Casimir bounds for spins 1/2 on a dodecagonal bipyramid

All 14 sites have spin s = 1/2. H = Σ J Sᵢ·Sⱼ over 36 bonds:
J = 1 on the path 1–2–…–13, 1–12, 1–13, 1–14, 2–13, 2–14, 3–13, 3–14, 4–13, 4–14, 5–13, 5–14, 6–13, 6–14, 7–13, 7–14, 8–13, 8–14, 9–13, 9–14, 10–13, 10–14, 11–13, 11–14, 12–14
Bound E₀, the lowest of its 16,384 energies, by splitting H into solvable pieces.

Bounds are rounded outwards (lower ones down, upper ones up). Gaps, the slack and its shares come from the printed numbers.

If H is a sum of pieces, E₀ is at least the sum of their lowest eigenvalues. S(A) sums the spins on the sites A, so S(A)² = Σ s(s+1) + 2Σ Sᵢ·Sⱼ. Two such spins of sizes a and b, coupled to c (written a ⊗ b → c), have S(A)·S(B) = [c(c+1) − a(a+1) − b(b+1)]/2. Images are under the 48 symmetries generated by (2 12)(3 11)(4 10)(5 9)(6 8), (13 14) and (1 2 3 4 5 6 7 8 9 10 11 12).

Minimizing each bond, E₀ ≥ −36×(1/2)×(1/2 + 1) = −27. That would need S₁₃·S(1…12) = −12×0.75 = −9, below its minimum −3.5.

A star is a site with some of its neighbours. A linear program shares the couplings among stars:
  0.5 S₁₃·S(1…12) ≥ −0.5×(1/2)×(6 + 1) = −1.75; likewise S₁₄·S(1…12)
  0.5 S₁·S(2,12,13,14) ≥ −0.5×(1/2)×(2 + 1) = −0.75 [12 images]
Pairs in several pieces get their full J: 2×0.5 = 1 on 1–2, 1–13 (and pairs equivalent by symmetry). So E₀ ≥ −2×1.75 − 12×0.75 = −12.5. No weights do better: ⟨Sᵢ·Sⱼ⟩ = −11/24 on 1–2; −7/24 on 1–13 (and images) obeys all such inequalities at this energy. But it makes S(1,2,13)² = 2.25 + 2×(−11/24 − 2×7/24) = 1/6, below its minimum 0.75.

Adding triangles:
  0.25 S(1,2,13)² ≥ 0.25×(1/2)×(3/2) = 0.1875 [24 images]
Pairs in several pieces get their full J: 2×0.5 = 1 on 1–2, 1–13 (and pairs equivalent by symmetry). Subtract the squares' s(s+1) terms, 18×0.75 = 13.5. So E₀ ≥ 24×0.1875 − 13.5 = −9. Bicliques such as S(13,14)·S(1…12) gain nothing.

S(A)², S(B)² and S(A)·S(B) commute, so mixed pieces are solvable too, bonded or not:
  (41/100) S(13,14)·S(1…12) − (69/125) S(13,14)² + (13/250) S(1…12)² is least at 1 ⊗ 3 → 2: (41/100)×(−4) − (69/125)×2 + (13/250)×12 = −53/25
  −(9/500) S₁·S(3,4,5,6,13) + (3/1000) S(3,4,5,6,13)² is least at 1/2 ⊗ 3/2 → 2: −(9/500)×(3/4) + (3/1000)×(15/4) = −9/4000 [48 images]
  −(3/250) S₁·S(3,6,7,11,13) + (1/500) S(3,6,7,11,13)² is least at 1/2 ⊗ 3/2 → 2: −(3/250)×(3/4) + (1/500)×(15/4) = −3/2000 [48 images]
  −(9/500) S(1,7)·S(3,4,5,13) − (1/1000) S(1,7)² + (9/1000) S(3,4,5,13)² is least at 1 ⊗ 1 → 2: −(9/500)×1 − (1/1000)×2 + (9/1000)×2 = −1/500 [24 images]
  (46/125) S₁·S(2,12,13,14) + (23/500) S(2,12,13,14)² is least at 1/2 ⊗ 2 → 3/2: (46/125)×(−3/2) + (23/500)×6 = −69/250 [12 images]
  −(1/25) S₁·S₃ ≥ −(1/25)×(1/2)×(1/2) = −1/100 [12 images]
  −(1/125) S₁·S₅ ≥ −(1/125)×(1/2)×(1/2) = −1/500 [12 images]
Pairs in several pieces get their full J: 2×46/125 + 13/125 + 4×9/500 + 12×3/500 + 4×1/250 = 1 on 1–2; 13/125 + 23/250 + 2×9/500 + 8×3/500 − 8×3/250 − 8×9/500 − 1/25 = 0 on 1–3; 13/125 + 4×3/500 + 4×1/250 − 8×9/500 = 0 on 1–4; 13/125 + 12×1/250 − 1/125 − 8×9/500 = 0 on 1–5; 13/125 + 4×1/250 − 4×3/250 − 4×9/500 = 0 on 1–6; 13/125 − 4×1/500 − 8×3/250 = 0 on 1–7; 41/100 + 46/125 + 2×23/250 + 3×9/500 + 8×3/500 + 8×1/250 − 2×3/250 − 4×9/500 = 1 on 1–13; 12×23/250 − 138/125 = 0 on 13–14 (and pairs equivalent by symmetry). Subtract the squares' s(s+1) terms, (468/125)×(3/4) = 351/125. So E₀ ≥ −53/25 − 48×9/4000 − 48×3/2000 − 24×1/500 − 12×69/250 − 12×1/100 − 12×1/500 − 351/125 = −2153/250.

Any state's mean energy bounds E₀ from above. A collinear state with 2, 4, 6, 8, 10, 12 down frustrates 1–13, 1–14, 3–13, 3–14, 5–13, 5–14, 7–13, 7–14, 9–13, 9–14, 11–13, 11–14 and gives −24×0.25 + 12×0.25 = −3. In a coupled state Sᵢ acts as gᵢS(A) (projection theorem), with g = 1 at first. Joining A to B adds the energy K times the product S(A)·S(B), where K = Σ J gᵢgⱼ over the bonds between them:
  Align S(1,3) to 1: g = 1/2.
  Align S(4,6) to 1: g = 1/2.
  Align S(7,9) to 1: g = 1/2.
  Align S(10,12) to 1: g = 1/2.
  Align S(13,14) to 1: g = 1/2.
  S(1,3) with S₂, 1 ⊗ 1/2 → 1/2: product (0.75 − 2 − 0.75)/2 = −1, K = 2×1×(1/2) = 1, energy −1; g scales by (2 − 1)/0.75 = 4/3 and −1/3.
  S(4,6) with S₅, 1 ⊗ 1/2 → 1/2: product (0.75 − 2 − 0.75)/2 = −1, K = 2×1×(1/2) = 1, energy −1; g scales by (2 − 1)/0.75 = 4/3 and −1/3.
  S(7,9) with S₈, 1 ⊗ 1/2 → 1/2: product (0.75 − 2 − 0.75)/2 = −1, K = 2×1×(1/2) = 1, energy −1; g scales by (2 − 1)/0.75 = 4/3 and −1/3.
  S(10,12) with S₁₁, 1 ⊗ 1/2 → 1/2: product (0.75 − 2 − 0.75)/2 = −1, K = 2×1×(1/2) = 1, energy −1; g scales by (2 − 1)/0.75 = 4/3 and −1/3.
  S(4,5,6) with S(7,8,9), 1/2 ⊗ 1/2 → 1: product (2 − 0.75 − 0.75)/2 = 0.25, K = 1×(2/3)×(2/3) = 4/9, energy 1/9; g scales by 1/2 and 1/2.
  S(1,2,3) with S(4…9), 1/2 ⊗ 1 → 3/2: product (3.75 − 0.75 − 2)/2 = 0.5, K = 1×(1/3)×(2/3) = 2/9, energy 1/9; g scales by (0.75 + 0.5)/3.75 = 1/3 and 2/3.
  S(1…9) with S(10,11,12), 3/2 ⊗ 1/2 → 2: product (6 − 3.75 − 0.75)/2 = 0.75, K = 2×1×(2/9)×(2/3) = 8/27, energy 2/9; g scales by (3.75 + 0.75)/6 = 3/4 and 1/4.
  S(1…12) with S(13,14), 2 ⊗ 1 → 1: product (2 − 6 − 2)/2 = −3, K = 16×1×(1/6)×(1/2) + 8×1×(−1/12)×(1/2) = 1, energy −3.
So E₀ ≤ −4×1 + 2×1/9 + 2/9 − 3 = −59/9, with S = 1.

method | certified E₀ | relative gap to −7.0705
36 bonds | ≥ −27.0000 | 282%
+ 8298 stars | ≥ −12.5000 | 77%
+ 24 triangles | ≥ −9.0000 | 27%
+ 4119 bicliques | ≥ −9.0000 | 27%
157 pieces as above | ≥ −8.6120 | 22%
best mixed pieces found on pairs, ≤ 6 connected sites, stars or bicliques (0.4 s) | ≥ −8.5986 | 22%
SDP, ⟨O†O⟩ ≥ 0 for O linear in the spins (8 moments, <0.1 s) | ≥ −13.5001 | 91%
SDP, O quadratic (134 moments, 0.3 s) | ≥ −7.3626 | 4.1%
collinear | ≤ −3.0000 | 58%
coupled | ≤ −6.5555 | 7.3%
diagonalization (blocks ≤ 1001, 1 s) | −7.0706 to −7.0705 | 0

Uncertified ⟨Sᵢ·Sⱼ⟩, averaged over images, in the ground state (coupled state in brackets): −0.339 (−0.296) on 1–2, −0.125 (−0.125) on 1–13. The last split's slack, −7.0705 + 8.612 = 1.5415, divides among its pieces by how far their means in that state (from unrounded correlations) exceed their minima:
piece | mean | minimum | share with images
0.368 S₁·S(2,12,13,14) + 0.046 S(2,12,13,14)² | −0.2106 | −0.276 | 51%
−0.018 S₁·S(3,4,5,6,13) + 0.003 S(3,4,5,6,13)² | 0.0034 | −9/4000 | 18%
−0.018 S(1,7)·S(3,4,5,13) − 0.001 S(1,7)² + 0.009 S(3,4,5,13)² | 0.0057 | −0.002 | 12%
−0.012 S₁·S(3,6,7,11,13) + 0.002 S(3,6,7,11,13)² | 0.0017 | −0.0015 | 10%
0.41 S(13,14)·S(1…12) − 0.552 S(13,14)² + 0.052 S(1…12)² | −2.022 | −2.12 | 6%
−0.04 S₁·S₃ | −0.0070 | −0.01 | 2%
−0.008 S₁·S₅ | −0.0009 | −0.002 | 1%

Diagonalization finds S = 1 for the ground state. It puts other total spins, led by 0, above −7.0316, so at least 0.0389 higher.